Weighted Anderson clusters for the spin-(½, ½, 3/2, 3/2) Heisenberg ladder with alternating rungs

Each cell n ∈ ℤ has spins aₙ, bₙ, cₙ and dₙ of lengths ½, ½, 3/2 and 3/2 (ħ = 1), and

H = Σₙ [aₙ·cₙ + bₙ·dₙ + cₙ·aₙ₊₁ + dₙ·bₙ₊₁ + 1.5 aₙ·bₙ + 2 cₙ·dₙ].

Bound the ground-state energy per cell, e, by sharing each coupling among its copies in a finite cluster, equally and then optimally.

Gaps and percentage ranges come from the printed, rounded bounds, and the ranges are rounded outwards (lower ends down, upper ends up).

If the translates of K add up to H, then e is at least K's lowest level. All bounds are verified and rounded outwards. On the consecutive sites b₁, c₁, d₁, a₂, b₂, c₂ (written b₁…c₂), equal shares give

K = a₂·c₂ + b₁·d₁ + c₁·a₂ + d₁·b₂ + (3/2) a₂·b₂ + 2 c₁·d₁.

The lowest sectors of K begin at −9.343 for total spin 0 (8 multiplets), −10.273 for 1 (21), −10.793 for 2 (25) and −8.247 for 3 (20). So e ≥ −10.793.

On b₁…d₂, equal shares give

K = a₂·c₂ + (1/2) (b₁·d₁ + b₂·d₂) + c₁·a₂ + d₁·b₂ + (3/2) a₂·b₂ + c₁·d₁ + c₂·d₂.

The lowest sectors of K begin at −10.8213 for total spin ½ (46 multiplets), −10.013 for 3/2 (74), −8.596 for 5/2 (78) and −6.615 for 7/2 (62). So e ≥ −10.822.

The lowest multiplet has ⟨b₁·d₁⟩ = −0.85 and ⟨b₂·d₂⟩ = −0.72; ⟨c₁·d₁⟩ = −3.30 and ⟨c₂·d₂⟩ = −3.52. To first order, moving part of a positive coupling to a copy with a higher mean raises the level, though the joint optimum need not follow this for every copy. Optimizing and rounding gives

K = a₂·c₂ + 0.75 b₁·d₁ + 0.25 b₂·d₂ + c₁·a₂ + d₁·b₂ + 1.5 a₂·b₂ + 1.75 c₁·d₁ + 0.25 c₂·d₂.

The lowest sectors of K begin at −10.7545 for total spin ½, −10.458 for 3/2, −9.914 for 5/2 and −9.097 for 7/2. So e ≥ −10.755. This cluster's −10.752 in the table below uses the shares before rounding.

Matrix-product states of bond dimension χ give e ≤ −9.453 (χ = 2), −10.404 (χ = 4), −10.492 (χ = 8), −10.518 (χ = 16) and −10.521 (χ = 32 to 48). For 9 of the 15 clusters tried, picked by their results, the table has the lower bound with equal shares, that level's total spin, and the bound with optimized shares. A gap is the distance to −10.521 as a fraction of |e| ≈ 10.521.

cluster | spins | states | equal shares | total spin | gap | optimized | gap | time
a₁…b₂ | 6 | 256 | −11.104 | 0 | 5.5% | −11.104 | 5.5% | 0.01 s
b₁…c₂ | 6 | 512 | −10.793 | 2 | 2.6% | −10.793 | 2.6% | 0.01 s
d₁…a₃ | 6 | 512 | −10.793 | 2 | 2.6% | −10.793 | 2.6% | 0.01 s
c₁…d₂ | 6 | 1024 | −10.979 | 0 | 4.4% | −10.979 | 4.4% | 0.02 s
b₁…d₂ | 7 | 2048 | −10.822 | ½ | 2.9% | −10.752 | 2.2% | 0.07 s
a₁…d₂ | 8 | 4096 | −11.023 | 0 | 4.8% | −10.708 | 1.8% | 0.2 s
d₁…c₃ | 8 | 4096 | −10.722 | 0 | 1.9% | −10.720 | 1.9% | 0.2 s
a₁…a₃ | 9 | 8192 | −10.793 | ½ | 2.6% | −10.649 | 1.2% | 0.3 s
a₁…b₃ | 10 | 16384 | −10.829 | 0 | 2.9% | −10.629 | 1.0% | 0.9 s

So −10.629 ≤ e ≤ −10.521. The lower bound comes from the row a₁…b₃, whose shares are listed below. The cluster a₁…b₂, which cuts c₀·a₁, d₀·b₁ on the left and a₂·c₂, b₂·d₂ on the right, leaves an optimized gap of 0.583, which is 2.1 times the 0.272 of b₁…c₂, which cuts a₁·c₁, d₀·b₁, a₁·b₁ on the left and b₂·d₂, c₂·a₃, c₂·d₂ on the right. On b₁…d₂ optimizing gains 0.070. With the rest kept equal, reweighting bₙ·dₙ alone recovers 9% of the unrounded gain; cₙ·dₙ alone, 88% (separate gains need not add up).

On a₁…b₃, the rounded shares below, listed from left to right, prove e ≥ −10.629. At the optimum, some state of the lowest level gives all copies of a term one mean. The means are uncertified.

term | copies' means at equal shares | new shares | common mean at the optimum | trial state
aₙ·cₙ | −0.97, −0.80 | 0.23, 0.77 | −0.820 | −0.771
bₙ·dₙ | −0.97, −0.80 | 0.23, 0.77 | −0.820 | −0.771
cₙ·aₙ₊₁ | −0.80, −0.97 | 0.77, 0.23 | −0.820 | −0.771
dₙ·bₙ₊₁ | −0.80, −0.97 | 0.77, 0.23 | −0.820 | −0.771
aₙ·bₙ | −0.47, −0.39, −0.47 | −0.06, 1.62, −0.06 | −0.409 | −0.425
cₙ·dₙ | −3.32, −3.32 | 1, 1 | −3.367 | −3.400

The classical energy is −7.875, so fluctuations deepen it by 33.6 to 35.0%. Linear spin-wave theory gives −10.2329, above [−10.629, −10.521].

With coupling J on cₙ·dₙ, the cluster b₁…d₂ has these rounded best shares. The upper bounds use χ ≤ 16.

J | equal-share bound | shares of bₙ·dₙ | cₙ·dₙ | e ≥ | e ≤
0.5 | −5.910 | 0.2, 0.8 | 0.4, 0.1 | −5.830 | −5.624
1 | −7.488 | 0.4, 0.6 | 0.8, 0.2 | −7.427 | −7.191
3 | −14.285 | 0.75, 0.25 | 2.5, 0.5 | −14.186 | −13.969
4 | −17.817 | 1, 0 | 3.5, 0.5 | −17.684 | −17.493